Glauber dynamics of the hard-core gas on the cubic lattice with a site on every edge

Every site of the cubic lattice with a site on every edge (each corner site has 6 neighbours; each edge site has 2 neighbours) has a particle (●) or none (○). A configuration's weight has a factor 0 per bond with both ends occupied and 2 per particle on corner sites. At rate 1 each site is redrawn given the rest. Bound the generator's least nonzero decay rate Δ, for all large periodic systems whose sides are multiples of 6 cells.

All bounds and ranges are rounded outwards (lower limits down, upper ones up).

Dobrushin's bound. A one-site difference between two coupled copies heals at rate 1. It spreads to a neighbour no faster than its influence, the total variation by which it changes that neighbour's law. So Δ ≥ 1 − Σ influence. Throughout, outside neighbours are treated as independent, even if shared or adjacent, which only adds cases. A site's law, as one neighbour (the partner) changes, with one row for each value of its odds:
other neighbours | odds ●:○ without the partner | P(●) if the partner is ●, ○ | influence
corner site:
●●●●● | 0:1 | 0, 0 | 0
○○○○○ | 2:1 | 0, 2/3 | 2/3
edge site:
● | 0:1 | 0, 0 | 0
○ | 1:1 | 0, 1/2 | 1/2
Here weighting corner and edge sites 3:2 multiplies each term by the neighbour's weight over the site's, and 1 − max(4·1/2, 3·2/3) is −1, so it fails.

Pairs. Minus the generator is a sum H of projectors hₓ = 1 − (conditional average over site x), which commute unless adjacent, so H² ≥ H + Σ{h,h′} over bonds. Also {h,h′} ≥ −c(th + h′/t) for any t > 0, with c the two sites' maximal correlation given the rest. The largest distinct values:
their odds without each other | joint weights | c²
2:1, 1:1 | [[0,2], [1,1]] | 2²/(2·2·1·3) = 1/3
So c ≤ 0.5774. Then weighting corner and edge sites 7:4 multiplies each term by the neighbour's weight over the site's, and 1 − max((24/7)·0.5774, (7/2)·0.5774) is about −1.0, so it fails.

Clusters. A semidefinite program shares the products in H² among the bonds and the connected sets of k sites, so that each set's Σb{h,h′} + Σah is ≥ 0 for every boundary. Then Δ ≥ 1 − Σa, summed over the sets that contain a site.
k | shapes | boundary cases | Δ ≥ (each a constant) | Δ ≥ (each a depends on the neighbours) | unknowns in the latter | seconds
2 | 1 | 3 | fails (≈ −1.0) | fails (≈ −1.0) | 2 | 0.01
3 | 2 | 11 | fails (≈ −0.41) | fails (≈ −0.41) | 10 | 0.02
4 | 2 | 18 | fails (≈ −0.26) | fails (≈ −0.26) | 16 | 0.04
5 | 4 | 40 | fails (≈ −0.12) | fails (≈ −0.12) | 35 | 0.2

Upper bound. Δ ≤ ⟨H²⟩/⟨H⟩ for any test function. Take Σεₓuₓ, with u = 1, 0 on ●, ○ and ε alternating in sign, of size 3:1 on corner and edge sites. With dₓ = hₓuₓ, the ratio is 1 + 2Σ_bonds Re(ε*ε′)⟨dd′⟩/Σ_sites |ε|²⟨d²⟩. Each average lies between its extremes over all boundary conditions of a surrounding patch:
patch | ⟨d²⟩ corner | ⟨d²⟩ edge | ⟨dd′⟩ | Δ ≤
8 sites (0.02 s) | 0.01 to 0.201 | 0.049 to 0.243 | 0.0024 to 0.0834 | 0.966
10 sites (0.01 s) | 0.01 to 0.153 | 0.049 to 0.243 | 0.0024 to 0.0834 | 0.959
14 sites (0.02 s) | 0.0101 to 0.0876 | 0.058 to 0.235 | 0.0024 to 0.0684 | 0.943
20 sites (0.4 s) | 0.0103 to 0.0876 | 0.12 to 0.235 | 0.0031 to 0.0309 | 0.926
Per cell, the last is 1 + (−36·0.0031)/(9·0.0876 + 3·0.235). So Δ ≤ 0.926, and none of these lower bounds is positive.